Stability against breakup of charges (+1, −3, −2, +4) of masses (5, 5, 2, 1)

Four point charges move in continuous three-dimensional space, with H = Σ pᵢ²/2mᵢ + Σᵢ<ⱼ qᵢqⱼ/rᵢⱼ and ħ = 1. Particles 1 to 4 have charges +1, −3, −2, +4 and masses 5, 5, 2, 1. E is the bottom of the spectrum, at zero total momentum. Labels such as 12 name groups of particles. Is there a bound state, and by how much?

All bounds are rounded outwards (lower ones down, upper ones up). Percentages come from the printed numbers and, except the first trial function's, are rounded down.

By the HVZ theorem the continuum starts at the lowest breakup into two fragments. A trial energy proves binding only against lower bounds on those. A fragment with no attraction counts as 0, and a pair with attraction −g/r and ν = 1/mᵢ + 1/mⱼ has −g²/(2ν). Triples are bounded below by a verified local energy (Barta) or by their pairs. Upper bounds come from Gaussians or from their own breakups. Rounded outwards:
12: g = 3, ν = 0.4, energy −11.25
13: g = 2, ν = 0.7, energy [−2.858, −2.857]
24: g = 12, ν = 1.2, energy −60
34: g = 8, ν = 1.5, energy [−21.334, −21.333]
123: [−11.268, −11.250], not shown to be below its pair 12
124: [−60.089, −60.000], not shown to be below its pair 24
134: [−21.362, −21.333], not shown to be below its pair 34
234: [−63.339, −63.199], at least 5.3% below its pair 24

The breakups are:
fragments | their charges | energy
234 + 1 | −1, +1 | [−63.339, −63.199]
13 + 24 | −1, +1 | [−62.858, −62.857]
124 + 3 | +2, −2 | [−60.089, −60.000]
12 + 34 | −2, +2 | [−32.584, −32.583]
134 + 2 | +3, −3 | [−21.362, −21.333]
123 + 4 | −4, +4 | [−11.268, −11.250]
14 + 23 | +5, −5 | 0
The lowest is 234 + 1. If the lowest breakup has oppositely charged fragments, their 1/r tail binds them. Here every breakup is of that type. So the system is bound whatever a trial function gives.

A first trial function is exp(−Σ aᵢⱼrᵢⱼ²), with a₁₂ = 0.59, a₁₃ = 2.4, a₂₄ = 28, a₃₄ = 0.33 and the rest zero. Its kinetic energy is (3/2)Σaν ≈ (3/2)(0.59 × 0.4 + 2.4 × 0.7 + 28 × 1.2 + 0.33 × 1.5) ≈ 54.0. Each ⟨1/r⟩ is √(8/(πΩ)), where Ω is the pair's resistance in a network of conductances aᵢⱼ: Ω₁₂ = 1.140, Ω₁₃ = 0.3831, Ω₁₄ = 1.152, Ω₂₃ = 1.250, Ω₂₄ = 0.03547, Ω₃₄ = 1.257. The potential energy is −3 × 1.495 − 2 × 2.578 + 4 × 1.487 + 6 × 1.427 − 12 × 8.473 − 8 × 1.423 ≈ −108.2. The total, about −54.2, is 14% short of −63.339.

Sums of such Gaussians, with every aᵢⱼ locally optimized as a random search adds terms, under a growing cap on their widths, give in ball arithmetic the upper bounds U. Margins are relative, and rounded down.
Gaussians | U | margin below −63.339 | below −63.199 (no proof) | seconds
1 | −54.3 | −14.3% | −14.1% | 0.02
3 | −63.0 | −0.536% | −0.315% | 0.07
8 | −64.1 | 1.20% | 1.42% | 0.3
20 | −64.723 | 2.18% | 2.41% | 0.8
60 | −64.880 | 2.43% | 2.65% | 2.5
200 | −64.897 | 2.45% | 2.68% | 13

U first passes −63.339 with eight Gaussians. The system is bound, by at least 1.55. A separate splitting of H into triples gives E ≥ −66.73, so the binding energy is at most 3.54.

In the last trial state (⟨1/r⟩ is rounded so as to raise the energy, and ⟨r⟩ is uncertified):
pairs | qᵢqⱼ | ⟨1/r⟩ | ⟨r⟩ | ⟨r⟩ of the pair alone
12 | −3 | 2.3918 | 0.602 | 0.200
13 | −2 | 2.7989 | 0.532 | 0.525
14 | +4 | 2.1845 | 0.618 | –
23 | +6 | 2.7960 | 0.492 | –
24 | −12 | 9.8303 | 0.154 | 0.150
34 | −8 | 3.0713 | 0.492 | 0.281